Ground state of 12 particles with the Coulomb repulsion 1/r on a hemisphere

12 identical classical particles lie on the part z ≥ 0 of the sphere ρ² + z² = 1 (ρ is the distance from the z axis). Each of the 66 pairs adds v = 1/r, with r the straight-line distance. Enclose the lowest energy E₀ over all configurations.

Bounds, including the cost of any other n, are rounded outwards (lower ones down, upper ones up). Gaps come from the printed bounds, and shares of the gap are rounded so that they add up.

The tangent in r² at r = 1.48 gives v ≥ 1.0135 − 0.15424r² (rounded outwards). All points lie in a ball of squared radius 1, so Σ_pairs r² ≤ 144, and E₀ ≥ 44.68. A regular 12-gon at ρ = 1 has the distances 0.518, 1, 1.414, 1.732, 1.932, 2. Unrounded, they give v = 1.932, 1.000, 0.7071, 0.5774, 0.5176, 0.5000, so E₀ ≤ 59.81.

The best of 600 numerical descents (point group C4v), with its particles grouped by place on the meridian, and with distances and energies from the unrounded positions:
particles | ρ | z | azimuths φ (°) | nearest r | Σv within
4 | 0.637 | 0.77 | 67 157 247 337 | 0.901 | 6.0058
8 | 1 | 0 | 0 44 90 134 180 224 270 314 | 0.753 | 22.4421
Pairs between rows add 24.8821. The total, verified and rounded up, gives E₀ ≤ 53.3300.

Let K(x, x′) = Σ_m K_m(s, s′) cos m(φ − φ′), s being the place on the meridian. If each K_m is a positive semidefinite form in a few functions of s, then Σ_ij K, with i = j included, is a sum of squares. Subtracting it and sharing the one-body terms among the pairs gives E₀ ≥ 66 min [v − 2K(x, x′) + W(x) + W(x′)] with W = −K(x, x)/11. With functions adapted to the trial configuration above, a semidefinite program picks K at sampled positions, and the minimum is then bounded rigorously on small cells that cover all positions. Its dual, the relaxed optimum, is a pair distribution that no configuration need have. The table gives its (uncertified) particle count and mean z in zones cut midway between the rows above. Gaps are relative to 12a|v′(a)| = 15.9, with a = 0.753 the median nearest distance.
functions for m = 0, 1, … | relaxed optimum | lower bound | gap | seconds
3 2 1 | 1.87 at 0.86, 10.13 at ≈0 | 49.45 | 24% | 4.2
4 2 2 1 1 | 3.03 at 0.82, 8.97 at ≈0 | 52.21 | 7.0% | 4.2
5 4 3 2 2 1 1 | 3.61 at 0.79, 8.39 at ≈0 | 53.213 | 0.74% | 5.2
7 5 5 4 4 3 2 2 1 1 | 3.73 at 0.79, 8.27 at ≈0 | 53.3082 | 0.14% | 5.8
9 7 7 6 6 5 5 4 4 3 2 2 1 1 | 3.76 at 0.79, 8.24 at ≈0 | 53.3138 | 0.10% | 8.4

A harmonic costs nothing on a thin ring where its own sum vanishes. On the trial's largest row, the unrounded angles give Σ_ij cos m(φ − φ′) = 0, 0, 0, 0.05, 0, 0, 0, 63.81, 0, 0, 0, 0.42, 0 for m = 1 to 13. Of the best kernel's gap of 0.0162 (with shares from unrounded values), 40% is the trial's Σ_ij K, led by m = 0 (38%). Passing from sampled positions to whole cells loses 10%, and the rest is pairs above the minimum.

The number n of particles with z > cos(23π/64) ≈ 0.428 is 4 in the trial and 3.76 in the best kernel's relaxed optimum. Once n is fixed, pairs with two, one or no particles there can have separate minima. For n = 4 a new kernel gives 6 × 0.8287341 + 32 × 0.8117443 + 28 × 0.7992612 ≥ 53.3275. One more kernel is made for n = 0 to 3 together and one for n = 5 to 12 together (19 s in all), and each n takes the best bound from any kernel, the earlier ones included:
n | E, at least
0 to 1 | 54.2047
2 | 53.9216
3 | 53.4688
4 | 53.3275
5 | 53.8380
6 | 54.3680
7 to 12 | 54.8142
Every ground state thus has n = 4, and any other n costs at least 0.13 more. In all, 53.3275 ≤ E₀ ≤ 53.3300, a gap of 0.016% against the tangent's 54%.